The curvature of the energy in N for hard-core bosons on a wheel with six spokes

The bonds ⟨ij⟩ are 1–2, 1–6, 1–7, 2–3, 2–7, 3–4, 3–7, 4–5, 4–7, 5–6, 5–7, 6–7. N bosons, at most one to a site, have H = Σ [V nᵢnⱼ − t(bᵢ†bⱼ + bⱼ†bᵢ)]. With E(N) the lowest eigenvalue, is G = E(N + 1) + E(N − 1) − 2E(N) positive?
  (a) N = 2; t = 2 on 1–2, 1–6, 2–3, 3–4, 4–5, 5–6 and 1 elsewhere; V = 4
  (b) N = 2; t = 1; V = 4

Bounds are rounded outwards (lower ones down, upper ones up). Percentages come from the rounded numbers as printed.

(a) Take N = 1. No off-diagonal element is positive, so by Perron–Frobenius some ground state is nonnegative and has every symmetry. Up to the site permutations (1 2 3 4 5 6) and (1 3)(4 6), the amplitudes (with their weights) are ψ₁ on 1000000 (6), ψ₂ on 0000001 (1). The weight w counts the configurations that share an amplitude. H is symmetric for the squared norm Σ wψ², and ⟨H⟩ = Σ wψ(Hψ)/Σ wψ². On the amplitudes, H acts as
  (Hψ)₁ = −4ψ₁ − ψ₂
  (Hψ)₂ = −6ψ₁
For any positive ψ, the lowest level is a weighted average of the entry-by-entry ratios Hψ/ψ, as the overlap of ψ with that nonnegative ground state shows. So the least ratio is a lower bound (Barta), while ⟨H⟩ is an upper bound. ψ = (6, 7) gives Hψ = (−31, −36), with ratios of about −5.17, −5.14. The least gives E(1) ≥ −31/6 ≥ −5.1667, and ⟨H⟩ = (−1116 − 252)/(216 + 49) = −1368/265 ≤ −5.1622.

Take N = 2. The amplitudes (with their weights) are ψ₁ on 1100000 (6), ψ₂ on 1010000 (6), ψ₃ on 1001000 (3), ψ₄ on 1000001 (6). Now
  (Hψ)₁ = 4ψ₁ − 4ψ₂ − 2ψ₄
  (Hψ)₂ = −4ψ₁ − 4ψ₃ − 2ψ₄
  (Hψ)₃ = −8ψ₂ − 2ψ₄
  (Hψ)₄ = −2ψ₁ − 2ψ₂ − ψ₃
ψ = (14, 32, 38, 17) gives Hψ = (−106, −242, −290, −130), with ratios of about −7.57, −7.56, −7.63, −7.65. The least gives E(2) ≥ −130/17 ≥ −7.6471, and ⟨H⟩ = (−8904 − 46464 − 33060 − 13260)/(1176 + 6144 + 4332 + 1734) ≤ −7.5965.

Take N = 3. The amplitudes (with their weights) are ψ₁ on 1110000 (6), ψ₂ on 1101000 (12), ψ₃ on 1100001 (6), ψ₄ on 1010100 (2), ψ₅ on 1010001 (6), ψ₆ on 1001001 (3). Now
  (Hψ)₁ = 8ψ₁ − 4ψ₂ − 2ψ₃ − ψ₅
  (Hψ)₂ = −2ψ₁ − ψ₃ − 2ψ₄ − ψ₅ − ψ₆
  (Hψ)₃ = −2ψ₁ − 2ψ₂ + 12ψ₃ − 4ψ₅
  (Hψ)₄ = −12ψ₂ − 3ψ₅
  (Hψ)₅ = −ψ₁ − 2ψ₂ − 4ψ₃ − ψ₄ + 8ψ₅ − 4ψ₆
  (Hψ)₆ = −4ψ₂ − 8ψ₅ + 8ψ₆
ψ = (5, 14, 4, 30, 8, 9) gives Hψ = (−32, −91, −22, −192, −51, −48), with ratios of about −6.4, −6.5, −5.5, −6.4, −6.375, −5.33. The least gives E(3) ≥ −13/2 = −6.5, and ⟨H⟩ = (−960 − 15288 − 528 − 11520 − 2448 − 1296)/(150 + 2352 + 96 + 1800 + 384 + 243) = −2136/335 ≤ −6.3761.

Hence G ≥ −6.5 − 5.1667 − 2·(−7.5965) = 3.5263 and G ≤ −6.3761 − 5.1622 − 2·(−7.6471) = 3.7559, a range of 6.3% of the uncertified numerical value 3.649. So G > 0, and at any chemical potential μ strictly between −2.4298 and 1.0965, E − μN is lower at N = 2 than at 1 or 3.

(b) Take N = 1. Up to the site permutations (1 2 3 4 5 6) and (1 3)(4 6), the amplitudes (with their weights) are ψ₁ on 1000000 (6), ψ₂ on 0000001 (1). Now
  (Hψ)₁ = −2ψ₁ − ψ₂
  (Hψ)₂ = −6ψ₁
ψ = (17, 28) gives Hψ = (−62, −102), with ratios of about −3.65, −3.64. The least gives E(1) ≥ −62/17 ≥ −3.6471, and ⟨H⟩ = (−6324 − 2856)/(1734 + 784) = −4590/1259 ≤ −3.6457.

Take N = 2. The amplitudes (with their weights) are ψ₁ on 1100000 (6), ψ₂ on 1010000 (6), ψ₃ on 1001000 (3), ψ₄ on 1000001 (6). Now
  (Hψ)₁ = 4ψ₁ − 2ψ₂ − 2ψ₄
  (Hψ)₂ = −2ψ₁ − 2ψ₃ − 2ψ₄
  (Hψ)₃ = −4ψ₂ − 2ψ₄
  (Hψ)₄ = −2ψ₁ − 2ψ₂ − ψ₃ + 2ψ₄
ψ = (10, 26, 31, 16) gives Hψ = (−44, −114, −136, −71), with ratios of about −4.4, −4.38, −4.39, −4.44. The least gives E(2) ≥ −71/16 = −4.4375, and ⟨H⟩ = (−2640 − 17784 − 12648 − 6816)/(600 + 4056 + 2883 + 1536) ≤ −4.3953.

Take N = 3. The amplitudes (with their weights) are ψ₁ on 1110000 (6), ψ₂ on 1101000 (12), ψ₃ on 1100001 (6), ψ₄ on 1010100 (2), ψ₅ on 1010001 (6), ψ₆ on 1001001 (3). Now
  (Hψ)₁ = 8ψ₁ − 2ψ₂ − 2ψ₃ − ψ₅
  (Hψ)₂ = −ψ₁ + 2ψ₂ − ψ₃ − ψ₄ − ψ₅ − ψ₆
  (Hψ)₃ = −2ψ₁ − 2ψ₂ + 12ψ₃ − 2ψ₅
  (Hψ)₄ = −6ψ₂ − 3ψ₅
  (Hψ)₅ = −ψ₁ − 2ψ₂ − 2ψ₃ − ψ₄ + 8ψ₅ − 2ψ₆
  (Hψ)₆ = −4ψ₂ − 4ψ₅ + 8ψ₆
ψ = (2, 6, 2, 17, 4, 4) gives Hψ = (−4, −17, 0, −48, −11, −8), with ratios of about −2, −2.83, 0, −2.82, −2.75, −2. The least gives E(3) ≥ −17/6 ≥ −2.8334, and ⟨H⟩ = (−48 − 1224 − 1632 − 264 − 96)/(24 + 432 + 24 + 578 + 96 + 48) = −1632/601 ≤ −2.7154.

Hence G ≥ −2.8334 − 3.6471 − 2·(−4.3953) = 2.3101 and G ≤ −2.7154 − 3.6457 − 2·(−4.4375) = 2.5139, a range of 8.4% of the numerical value 2.413. So G > 0, and at any chemical potential μ strictly between −0.7482 and 1.5619, E − μN is lower at N = 2 than at 1 or 3.